A particle in a wavy disc with the harmonics 1, 4 and 5

A hard wall follows (0.8ρ cos t, ρ sin t), with ρ = 1 + 0.15 cos t − 0.05 cos 4t + 0.05 cos 5t. Bound the lowest eigenvalue λ of the continuum −∇² inside.

Bounds, including those on the sums u and v, are rounded outwards (lower ones down, upper ones up). Percentages come from the printed bounds.

The area is 0.811π, so Faber–Krahn gives λ ≥ 7.130. In polar coordinates, these two sums solve −∇²ψ = k²ψ exactly, for k = 2.69 and 2.78:

u = J₀(2.69r) + 0.39 J₁(2.69r) cos θ − 0.38 J₂(2.69r) cos 2θ + 0.2 J₃(2.69r) cos 3θ − 1.4 J₄(2.69r) cos 4θ + 4.9 J₅(2.69r) cos 5θ − 5.1 J₆(2.69r) cos 6θ
v = J₀(2.78r) + 0.46 J₁(2.78r) cos θ − 0.37 J₂(2.78r) cos 2θ + 0.22 J₃(2.78r) cos 3θ − 1.3 J₄(2.78r) cos 4θ + 4 J₅(2.78r) cos 5θ − 3.6 J₆(2.78r) cos 6θ

Along the part of the wall that symmetry doesn't repeat, with each term rounded to three decimals and left out if that gives zero:

t | r, θ | u on the wall | v on the wall
0° | 0.920, 0.0° | −0.036 + 0.196 − 0.168 + 0.042 − 0.100 + 0.091 − 0.020 = 0.005 | −0.077 + 0.222 − 0.168 + 0.050 − 0.103 + 0.086 − 0.017 = −0.007
15° | 0.923, 18.5° | −0.040 + 0.185 − 0.135 + 0.024 − 0.028 − 0.004 + 0.007 = 0.009 | −0.081 + 0.209 − 0.134 + 0.028 − 0.029 − 0.004 + 0.006 = −0.005
30° | 0.950, 35.8° | −0.075 + 0.153 − 0.054 − 0.014 + 0.089 − 0.105 + 0.020 = 0.014 | −0.116 + 0.171 − 0.054 − 0.016 + 0.092 − 0.099 + 0.017 = −0.005
45° | 1.015, 51.3° | −0.156 + 0.105 + 0.039 − 0.047 + 0.124 − 0.032 − 0.022 = 0.011 | −0.194 + 0.116 + 0.039 − 0.055 + 0.128 − 0.030 − 0.018 = −0.014
60° | 1.073, 65.2° | −0.219 + 0.062 + 0.119 − 0.056 + 0.026 + 0.149 − 0.040 = 0.041 | −0.254 + 0.067 + 0.117 − 0.065 + 0.027 + 0.139 − 0.034 = −0.003
75° | 1.049, 77.9° | −0.194 + 0.033 + 0.166 − 0.033 − 0.102 + 0.142 + 0.013 = 0.025 | −0.231 + 0.036 + 0.163 − 0.038 − 0.105 + 0.133 + 0.011 = −0.031
90° | 0.950, 90.0° | −0.076 + 0.172 − 0.111 + 0.024 = 0.009 | −0.116 + 0.172 − 0.115 + 0.021 = −0.038
105° | 0.877, 102.1° | 0.024 − 0.043 + 0.147 + 0.023 − 0.056 − 0.064 + 0.005 = 0.036 | −0.017 − 0.049 + 0.147 + 0.027 − 0.059 − 0.061 + 0.004 = −0.008
120° | 0.882, 114.8° | 0.016 − 0.086 + 0.105 + 0.037 + 0.014 − 0.063 − 0.014 = 0.009 | −0.025 − 0.098 + 0.105 + 0.044 + 0.014 − 0.059 − 0.012 = −0.031
135° | 0.887, 128.7° | 0.010 − 0.127 + 0.036 + 0.035 + 0.080 + 0.018 − 0.010 = 0.042 | −0.031 − 0.145 + 0.036 + 0.042 + 0.083 + 0.017 − 0.009 = −0.007
150° | 0.802, 144.2° | 0.135 − 0.178 − 0.046 + 0.009 + 0.050 + 0.049 + 0.008 = 0.027 | 0.094 − 0.206 − 0.047 + 0.011 + 0.052 + 0.046 + 0.007 = −0.043
165° | 0.666, 161.5° | 0.345 − 0.215 − 0.092 − 0.011 − 0.009 + 0.001 + 0.001 = 0.020 | 0.310 − 0.254 − 0.094 − 0.013 − 0.009 + 0.001 + 0.001 = −0.058
180° | 0.600, 180.0° | 0.447 − 0.223 − 0.099 − 0.015 − 0.022 − 0.013 − 0.002 = 0.073 | 0.416 − 0.265 − 0.101 − 0.018 − 0.023 − 0.012 − 0.002 = −0.005

A fine grid with a bound on the second derivative proves u ≥ 0.0043 and v ≤ −0.0022 on the whole wall. As v(0) = 1, a nodal domain of v lies inside, so λ ≤ 2.78² = 7.7284. If u were negative somewhere inside, that nodal domain would have the level 2.69², and so by Faber–Krahn an area of at least 0.7992π. For r ≤ 0.15, |Jₘ(x)| ≤ (x/2)ᵐ/m! gives u ≥ J₀(0.4035) − 0.087 > 0. The remaining area 0.7885π is too small. So u is positive, and by Barta λ ≥ 2.69² = 7.2361. Linear programs for the coefficients, which must leave a margin for the gaps in the grid, give:

highest order | lower | upper | gap/upper | time
0 | 4.9 | 16.1 | 70% | 0.3 s
1 | 5.61 | 9.61 | 42% | 0.4 s
2 | 6.57 | 8.31 | 21% | 0.3 s
4 | 6.61 | 8.26 | 20% | 0.5 s
7 | 7.33 | 7.66 | 4.3% | 0.7 s
11 | 7.42 | 7.57 | 2.0% | 1.1 s
17 | 7.466 | 7.527 | 0.81% | 1.6 s

The best lower bound, 7.466, beats Faber–Krahn by 4.7%.